The critical coupling of a confined well in five dimensions

(a) A particle in five dimensions is kept in r < 1, with ψ = 0 at r = 1. It has H = p² − λv, with ħ = 1 and v = 1 − r. Enclose the coupling λ₁ above which it has a negative level.
(b) As in (a), with v = 1 − r².

Bounds are rounded outwards (lower ones down, upper ones up). Gaps and percentages come from the rounded numbers as printed.

(a) The lowest state f is radial. Here ∇²f = f″ + 4f′/r, with weight r⁴. The wall sets f(1) = 0. Let G invert f ↦ −∇²f; here Grⁿ = (1 − rⁿ⁺²)/((n + 2)(n + 5)). Then 1/λ₁ is the top eigenvalue of the positive Birman–Schwinger operator K = Gv. The trace of K is (Gv)(0) = 1/10 − 1/18 = 2/45, so λ₁ ≥ 45/2 = 22.5.

For f > 0 and g = Kf, −∇²g = vf, so Barta's inequality and the Rayleigh quotient of g give inf f/g ≤ λ₁ ≤ ∫vfg/∫vg². Integrals use ∫rⁿ = 1/(n + 5) with the weight.

With f = 1 − r², vf = 1 − r − r² + r³ and g = (1/2520)h, where h = 85 − 252r² + 140r³ + 90r⁴ − 63r⁵.
  (85 + 85r − 167r² − 27r³ + 63r⁴)(f/g − 29) = 55 + 55r + 4843r² + 783r³ − 1827r⁴ = r²(1 − r)(1044 + 1827r) + 3799r² + 55r + 55 ≥ 0
  ∫vfh = 17 − 85/6 − 337/7 + 477/8 + 202/9 − 109/2 + 113/11 + 51/4 − 63/13 = 31459/72072
  ∫vh² = 1445 − 7225/6 − 6120 + 8330 + 55004/9 − 80037/5 + 55510/11 + 20678/3 − 66492/13 − 900/7 + 5103/5 − 3969/16 = 16732259/720720
So λ₁ ≥ 29 and λ₁ ≤ 2520·(31459/72072)/(16732259/720720) < 47.4.

So 29.0 ≤ λ₁ ≤ 47.4, a gap of 40% of λ₁ itself. Numerically (uncertified) λ₁ ≈ 46.12. On the same scale the lower bounds 22.5 and 29.0 miss it by 51% and 37%, and the upper by 2.8%.

(b) The trace of K is (Gv)(0) = 1/10 − 1/28 = 9/140, so λ₁ ≥ 140/9 > 15.5.

With f = 1 − r², vf = 1 − 2r² + r⁴ and g = (1/1890)h, where h = 89 − 189r² + 135r⁴ − 35r⁶.
  (89 − 100r² + 35r⁴)(f/g − 106/5) = 16/5 + 2120r² − 742r⁴ = r²(2120 − 742r²) + 16/5 ≥ 0
  ∫vfh = 89/5 − 367/7 + 602/9 − 494/11 + 205/13 − 7/3 = 35456/45045
  ∫vh² = 7921/5 − 41563/7 + 10377 − 117011/11 + 88715/13 − 2727 + 10675/17 − 1225/19 = 75921408/1616615
So λ₁ ≥ 106/5 = 21.2 and λ₁ ≤ 1890·(35456/45045)/(75921408/1616615) < 31.7.

So 21.2 ≤ λ₁ ≤ 31.7, a gap of 34% of λ₁ itself. Numerically (uncertified) λ₁ ≈ 31.04. On the same scale the lower bounds 15.5 and 21.2 miss it by 50% and 32%, and the upper by 2.1%.